Barta and Temple with polynomials for a quadratic-plus-quartic potential in a ball

A particle in the unit ball, with ψ = 0 on the boundary, has H = −∇² + V with V = 30r² − 4r⁴ (ħ²/2m = 1). E₀ is its lowest energy with angular momentum ℓ = 1. Enclose E₀.

Bounds are rounded outwards (lower ones down, upper ones up), the second level without V is rounded down, and energy variances are rounded up. Gaps and percentages come from the rounded numbers as printed.

Writing ψ = rYf(r), with Y a spherical harmonic, makes f a radial function in 5 dimensions, with ∇²f = f″ + 4f′/r and weight r⁴.

If f > 0 inside, Barta's inequality gives E₀ ≥ inf U, where U = Hf/f.

For f = (1 − r²)(1 − 8r²/5 + r⁴) = 1 − 13r²/5 + 13r⁴/5 − r⁶, Hf = 26 − 214r²/5 − 28r⁴ + 442r⁶/5 − 202r⁸/5 + 4r¹⁰, and
  (1 − r)(1 + r)(5 − 8r² + 5r⁴)(U − 26) = 124r² − 478r⁴ + 572r⁶ − 202r⁸ + 20r¹⁰ = r²(r² − 1/2)²[(1 − r²)(162 − 20r²) + 5247/64] + (9025/64)r²(r² − 127/190)² ≥ 0
so E₀ ≥ 26.

Without V the second level of this sector is j² > 59, with j the second zero of the Bessel function of order 3/2. As
  V = 30r² − 4r⁴ = r²(30 − 4r²) ≥ 0
H's second level is E₁ ≥ 59 = ρ. If E₁ ≥ ρ, then (H − E₀)(H − ρ) ≥ 0, so a state of mean energy η < ρ and variance σ² gives Temple's bounds η − σ²/(ρ − η) ≤ E₀ ≤ η.

For f = 1 − 3r²/2 + r⁴/2, (H − 32)f = −17 + 64r² − 65r⁴ + 21r⁶ − 2r⁸. Averaging over the normalized measure, ⟨rⁿ⟩ = 5/(n + 5). Then
  ‖f‖² = ⟨1 − 3r² + 13r⁴/4 − 3r⁶/2 + r⁸/4⟩ = 1 − 15/7 + 65/36 − 15/22 + 5/52 = 694/9009
  (f, (H − 32)f) = ⟨−17 + 179r²/2 − 339r⁴/2 + 301r⁶/2 − 66r⁸ + 27r¹⁰/2 − r¹²⟩ = −17 + 895/14 − 565/6 + 1505/22 − 330/13 + 9/2 − 5/17 = −395/51051
  ‖(H − 32)f‖² = ⟨289 − 2176r² + 6306r⁴ − 9034r⁶ + 6981r⁸ − 2986r¹⁰ + 701r¹² − 84r¹⁴ + 4r¹⁶⟩ = 289 − 10880/7 + 10510/3 − 45170/11 + 2685 − 2986/3 + 3505/17 − 420/19 + 20/21 = 67943/10659
so η = 32 + (−395/51051)/(694/9009) = 376351/11798 and σ² = (67943/10659)/(694/9009) − (1185/11798)² < 82.8. Thus E₀ ≥ 376351/11798 − 82.8/(59 − 376351/11798) > 28.8.

So 28.8 ≤ E₀ ≤ 31.9, a gap of 15% of the kinetic energy (20.8). Numerically (uncertified) E₀ ≈ 30.15. On the same scale the lower bounds 26.0 and 28.8 miss it by 20% and 6.5%, and the upper by 8.4%.